The monomer–dimer gas on a three-dimensional net with coordination 3 and 5

The infinite net has sites A, B, C and D in each cell (r₁,r₂,r₃). The bonds are A–B, A–B(1,0,0), A–C, A–C(0,−1,0), A–D(0,0,−1), B–D, C–D and their translates, where a bare letter means cell 0. Dimers cover bonds, no two sharing a site, with activity z = 2. Bound the pressure p = lim (ln Z)/N per site.

Bounds are rounded outwards (lower ones down, upper ones up). Gaps and percentages come from the printed numbers.

By Heilmann–Lieb the matching polynomial's roots are real, with squares x ≤ 4(5 − 1) = 16. So p is the mean of g(x) = ½ ln(1 + 2x), whose derivatives alternate in sign. By Godsil, ⟨xᵏ⟩ counts closed walks of length 2k on the tree of self-avoiding paths.

From A, the paths of 1, 2, … steps number 5, 10, 28, 70, 170, and the closed walks of 2, 4, … steps 5, 5² + 5×2 = 35, 5³ + 2×5×10 + 5×2² + 28 = 273, then 2265 and 19577.
From B or C, the paths of 1, 2, … steps number 3, 10, 22, 58, 150, and the closed walks of 2, 4, … steps 3, 3² + 2×4 + 2 = 19, 3³ + 2×3×10 + 2×4² + 2² + 22 = 145, then 1197 and 10333.
From D, the paths of 1, 2, … steps number 3, 8, 24, 54, 138, and the closed walks of 2, 4, … steps 3, 3² + 4 + 2×2 = 17, 3³ + 2×3×8 + 4² + 2×2² + 24 = 123, then 991 and 8451.
With one ring of 4 bonds per cell, the mean first departs from that on the tree of all non-reversing paths at k = 4: 2829/2 − 8×1/4 = 2825/2.

For k = 0, 1, …, the moments mₖ = ⟨xᵏ⟩ begin 1, 7/2, 45/2, 343/2, 2825/2, 24347/2, 216333/2, 1965327/2. The means of (16 − x)xᵏ begin 25/2, 67/2, 377/2, 2663/2, 20853/2, 173219/2.

A Gauss, Radau or Lobatto rule replaces the spectrum by a few weighted nodes with the same moments up to order K, fixing none, one or both ends of x's range as nodes. The others are the roots of a polynomial that is orthogonal under the weight which vanishes at those ends. The rule integrates a Hermite interpolant of g, whose remainder has one sign, so rules with a node at 0 give lower bounds and the others upper bounds.
K = 1: Lobatto gives (25/32) g(0) + (7/32) g(16), so p ≥ 0.382.
   Gauss gives g(7/2), so p ≤ 1.040.
K = 2: Radau gives (41/90) g(0) + (49/90) g(45/7), so p ≥ 0.715.
   Radau gives (625/666) g(67/25) + (41/666) g(16) ≈ 0.868 + 0.108, so p ≤ 0.976.
K = 3: Lobatto gives (617/1508) g(0) + 0.57394 g(377/67) + (47/2780) g(16) ≈ 0 + 0.7191 + 0.0296, so p ≥ 0.748.
   Gauss, from the roots of 41x² − 371x + 376, gives 0.6524 g(1.163) + 0.3476 g(7.886) ≈ 0.3920 + 0.4901, so p ≤ 0.883.
K = 4: Radau, from the roots of 94x² − 1085x + 2369, gives 0.2898 g(0) + 0.4603 g(2.924) + 0.2499 g(8.618) ≈ 0 + 0.4428 + 0.3628, so p ≥ 0.805.
   Radau, from the roots of 1234x² − 10329x + 9073, gives 0.6133 g(0.9972) + 0.3824 g(7.373) + 0.004298 g(16) ≈ 0.336 + 0.527 + 0.008, so p ≤ 0.871.
K = 5: Lobatto, from the roots of 9073x² − 98300x + 192503, gives 0.26737 g(0) + 0.45015 g(2.566) + 0.28128 g(8.268) + 0.0011958 g(16) ≈ 0 + 0.408 + 0.403 + 0.002, so p ≥ 0.813.
   Gauss, from the roots of 1373x³ − 19780x² + 70183x − 36060, gives 0.4885 g(0.6163) + 0.32965 g(4.6761) + 0.18186 g(9.1140) ≈ 0.1962 + 0.3852 + 0.2688, so p ≤ 0.851.
K = 6: Radau, from the roots of 3005x³ − 50936x² + 241845x − 271586, gives 0.20557 g(0) + 0.39074 g(1.627) + 0.26625 g(5.886) + 0.13744 g(9.437) ≈ 0 + 0.283 + 0.339 + 0.205, so p ≥ 0.827.
   Radau, from the roots of 411749x³ − 5630752x² + 18527101x − 8600394, gives 0.4640 g(0.5536) + 0.3278 g(4.256) + 0.2079 g(8.866) + 0.0003143 g(16) ≈ 0.173 + 0.369 + 0.305 + 0.001, so p ≤ 0.848.

Gaps are relative to the last row's midpoint, p ≈ 0.836, and some odd K are skipped.
K | p ≥ | p ≤ | gap/p
6 | 0.827 | 0.848 | 2.5%
7 | 0.829 | 0.841 | 1.4%
8 | 0.8330 | 0.8398 | 0.81%
10 | 0.8348 | 0.8372 | 0.29%
12 | 0.83552 | 0.83633 | 0.097%
14 | 0.83574 | 0.83605 | 0.037%
15 | 0.83576 | 0.83595 | 0.023%
These rules and 15 exact moments took 0.6 s. The Mayer series begins 7/2 − 45/2 + 686/3 − 2825 ≈ −2615, with growing terms. Over a range of z, K = 8 gives:
z | p ≥ | p ≤
1/2 | 0.41910 | 0.41927
1 | 0.6084 | 0.6099
2 | 0.8330 | 0.8398
4 | 1.084 | 1.105
8 | 1.352 | 1.400
20 | 1.722 | 1.820

The covered share of the sites is ρ = ⟨zx/(1 + zx)⟩. Its derivatives in x alternate too, and the rules without the top node are Padé approximants. These are the first few.
ρ ≤ 7z/(2 + 7z) = 0.8750
ρ ≥ 49z/(14 + 90z) ≥ 0.5051
ρ ≤ (287z + 752z²)/(82 + 742z + 752z²) ≤ 0.7832
ρ ≥ (658z + 3365z²)/(188 + 2170z + 4738z²) ≥ 0.6293
ρ ≤ (9611z + 76675z² + 72120z³)/(2746 + 39560z + 140366z² + 72120z³) ≤ 0.7399
K = 15 gives 0.7014 ≤ ρ ≤ 0.7027. The Bethe approximation, which ignores rings, gives p ≈ 0.8340, and that lies 0.21% of p below the lower bound.